Closed walks for free fermions on an infinite orthogonal-dimer chain

Each site has one fermion mode, and the number of particles is free. H is the sum of h over all shifts of the site numbers by multiples of 4. Enclose the ground-state energy per cell, e₀, for
  (a) h = (−c₁†c₂ − c₁†c₃ − c₂†c₃ + c₂†c₄ + c₃†c₄ − c₄†c₅ + h.c.) − c₁†c₁ + c₂†c₂ + c₃†c₃ + c₄†c₄
  (b) h = (−2c₁†c₂ − 2c₁†c₃ − c₂†c₃ − c₂†c₄ − c₃†c₄ − c₄†c₅ + h.c.)
  (c) h = (−c₁†c₂ − c₁†c₃ − 2c₂†c₃ − c₂†c₄ − c₃†c₄ + c₄†c₅ + h.c.) + c₁†c₁ − c₂†c₂ − c₃†c₃ + c₄†c₄

Bounds, including intermediate ones, are rounded outwards (lower ones down, upper ones up). Percentages come from the rounded numbers as printed.

(a) Let T be the one-particle matrix, with traces per cell. Filling its negative levels gives e₀ = (tr T − S)/2, with S = tr |T|. S is bounded through the traces of powers of T, which are sums over closed walks. Here tr T = 2. Applied to each site's unit vector, T, T² and T³ give the nonzero amplitudes (with × marking repeats)
  site 1: {−1 ×4}, {−2, −1 ×2, 1 ×2, 4}, {−6 ×4, 2 ×2}
  site 2 (and 3, in another order): {−1 ×2, 1 ×2}, {−1, 1 ×3, 4}, {−6, −4, 1 ×4, 4, 6}
  site 4: {−1, 1 ×3}, {−2, 1 ×4, 4}, {−6, 2 ×2, 6 ×3}
Their squared norms add up to tr T² = 4 + 2·4 + 4 = 16, tr T⁴ = 24 + 2·20 + 24 = 88 and tr T⁶ = 152 + 2·108 + 152 = 520. By Hölder's inequality, √((tr T²)³/tr T⁴) ≤ S ≤ √(n tr T²) for n sites. That is √(16³/88) ≤ S ≤ √(4·16), or 6.8224 ≤ S ≤ 8.

By the rows' sums of absolute values, every level has a size x between 0 and 4. Sum over the levels a polynomial that is nonnegative there, and whose only odd power is x:
  (x − 2)²(4 − x)(x + 8) = −x⁴ + 44x² − 144x + 128, so S ≤ (−88 + 44·16 + 128·4)/144 = 47/6 ≤ 7.8334
  (2x² − 7x + 5)²(4x² + 28x + 59) = 16x⁶ − 272x⁴ + 2211x² − 3430x + 1475, so S ≤ (16·520 − 272·88 + 2211·16 + 1475·4)/3430 = 2566/343 ≤ 7.4811
  x(2x − 5)²(4 − x)(36x² + 324x + 845) = −144x⁶ + 4504x⁴ − 56325x² + 84500x, so S ≥ (144·520 − 4504·88 + 56325·16)/84500 ≥ 6.8606
Finally, e₀ = (2 − S)/2.

Hence −2.7406 ≤ e₀ ≤ −2.4303, a gap of 9.0% of the upper bound's depth below the spectrum's mean (at 1). A grid of wavevectors gives −2.635 (uncertified).

(b) Here tr T = 0. Applied to each site's unit vector, T, T² and T³ give the nonzero amplitudes
  site 1: {−2 ×2, −1}, {1 ×2, 2 ×2, 4, 9}, {−24 ×2, −11, −8, −4 ×3, −1 ×2}
  site 2 (and 3): {−2, −1 ×2}, {1 ×2, 2 ×2, 5, 6}, {−24, −12, −11, −10, −2 ×5, −1}
  site 4: {−1 ×3}, {1 ×2, 2 ×2, 3, 4}, {−12 ×2, −11, −4 ×3, −2 ×3}
So tr T² = 9 + 2·6 + 3 = 24, tr T⁴ = 107 + 2·71 + 35 = 284 and tr T⁶ = 1387 + 2·962 + 469 = 3780. By Hölder's inequality, √(24³/284) ≤ S ≤ √(4·24), or 6.9768 ≤ S ≤ 9.7980.

Now x ≤ 5:
  (x − 2)²(5 − x)(x + 9) = −x⁴ + 57x² − 196x + 180, so S ≤ (−284 + 57·24 + 180·4)/196 = 451/49 ≤ 9.2041
  (x² − 5x + 5)²(x² + 10x + 30) = x⁶ − 35x⁴ + 575x² − 1250x + 750, so S ≤ (3780 − 35·284 + 575·24 + 750·4)/1250 = 8.512
  x(x − 3)²(5 − x)(11x² + 121x + 384) = −11x⁶ + 518x⁴ − 9531x² + 17280x, so S ≥ (11·3780 − 518·284 + 9531·24)/17280 ≥ 7.1303
Finally, e₀ = −S/2.

Hence −4.256 ≤ e₀ ≤ −3.5651, a gap of 19% of the upper bound's depth below the spectrum's mean (at 0). A grid of wavevectors gives −4.066.

(c) Here tr T = 0. Applied to each site's unit vector, T, T² and T³ give the nonzero amplitudes
  site 1 (and 4): {−1 ×2, 1 ×2}, {−1 ×2, 2 ×4, 4}, {−12 ×2, −2, 1 ×2, 2 ×3, 8}
  site 2 (and 3): {−2, −1 ×3}, {−1 ×2, 2 ×2, 6, 7}, {−24, −23, −12 ×2, 1 ×6}
So tr T² = 2·4 + 2·7 = 22, tr T⁴ = 2·34 + 2·95 = 258 and tr T⁶ = 2·370 + 2·1399 = 3538. By Hölder's inequality, √(22³/258) ≤ S ≤ √(4·22), or 6.4242 ≤ S ≤ 9.3809.

Now x ≤ 5:
  (x − 2)²(5 − x)(x + 9) = −x⁴ + 57x² − 196x + 180, so S ≤ (−258 + 57·22 + 180·4)/196 = 429/49 ≤ 8.7552
  (x² − 5x + 5)²(x² + 10x + 30) = x⁶ − 35x⁴ + 575x² − 1250x + 750, so S ≤ (3538 − 35·258 + 575·22 + 750·4)/1250 = 8.1264
  x(x − 3)²(5 − x)(11x² + 121x + 384) = −11x⁶ + 518x⁴ − 9531x² + 17280x, so S ≥ (11·3538 − 518·258 + 9531·22)/17280 ≥ 6.6525
Finally, e₀ = −S/2.

Hence −4.0632 ≤ e₀ ≤ −3.3262, a gap of 22% of the upper bound's depth below the spectrum's mean (at 0). A grid of wavevectors gives −3.855.